Ground-state phase diagram of the Ising model on the pyrochlore lattice

The infinite pyrochlore lattice has sites (0,0,0), (1,1,0), (1,0,1), (0,1,1), repeated with periods (2,2,0), (2,0,2) and (0,2,2), with metric R² = x² + y² + z². Each site has a spin σ = ±1, and H = Σ J σᵢσⱼ, counting each pair once, with couplings labelled by symmetry class.

class | R² | example | pairs per site
1 | 2 | (0,0,0) to (1,1,0) | 3
3′ | 8 | (0,0,0) to (2,2,0), a site at its midpoint | 3

Bound the ground-state energy per site, E₀, for all real J₁ and J₃′.

With spatial averages C = ⟨σᵢσⱼ⟩, the energy per site is E = 3J₁C₁ + 3J₃′C₃′. An inequality that holds in every state of a small cluster can be averaged over all the cluster's symmetry images. That makes it a linear constraint on these moments in any configuration, periodic or not. Below, a, b, c, … are the values on a cluster's sites, in order, and brackets give the classes of their pairs.

On the straight row a (0,0,0), b (1,1,0), c (2,2,0) [ab, bc in class 1; ac in 3′], ⟨(a−b+c)²⟩ = 3 − 4C₁ + 2C₃′ ≥ 1, as the sum is odd, so L₁ = 1 − 2C₁ + C₃′ ≥ 0.
On the sites of L₁, (a+b+c)² ≥ 1 gives L₂ = 1 + 2C₁ + C₃′ ≥ 0.
On the equilateral triangle a (0,0,0), b (1,1,0), c (1,0,1) [all pairs in class 1], (a+b+c)² ≥ 1 gives L₃ = 1 + 3C₁ ≥ 0.

These, with the obvious 1 − C₃′ ≥ 0, enclose a polygon with 4 vertices. As E is linear, its least value at a vertex bounds E₀ from below.

vertex | k with Lₖ = 0 | C₁ | C₃′ | E
I | 1 | 1 | 1 | 3J₁ + 3J₃′
II | 3 | −1/3 | 1 | 3J₃′ − J₁
III | 2, 3 | −1/3 | −1/3 | −J₁ − J₃′
IV | 1, 2 | 0 | −1 | −3J₃′

Periodic structures realize these:
I: σ = +1 everywhere.
II: σ = −1 only where z ≡ 0 mod 2 (4-site cell).
III: σ = −1 only where 2x + y ≡ 0, 1 mod 4 (8-site cell).
IV: σ = −1 only at (0,0,0), (−2,2,0), (3,3,0), (1,0,1), (0,1,1), (3,2,1), (2,3,1), (0,−2,2), (1,−1,2), (−2,0,2), (−1,1,2), (0,−1,3), (−1,0,3), (2,1,3), (1,2,3), (1,1,4), with periods (4,4,0), (4,0,4), (0,4,4) (32-site cell).

As all 4 are realized, the bound is always exact. A realized vertex is a ground state wherever no adjacent vertex (in brackets) is lower:
I: J₁ ≤ 0 (II), J₁ + 2J₃′ ≤ 0 (IV).
II: J₁ ≥ 0 (I), J₃′ ≤ 0 (III).
III: J₃′ ≥ 0 (II), J₁ ≥ 2J₃′ (IV).
IV: J₁ + 2J₃′ ≥ 0 (I), 2J₃′ ≥ J₁ (III).

The last table starts from the box in which each moment has its own range, and admits the Lₖ by cluster size. It counts the region's vertices and those that a structure realizes. The searches whose results were kept took 0.6 s.

inequalities | vertices | realized | relative area
none | 4 | 1 | 2.57
up to 3 sites | 4 | 4 | 1.00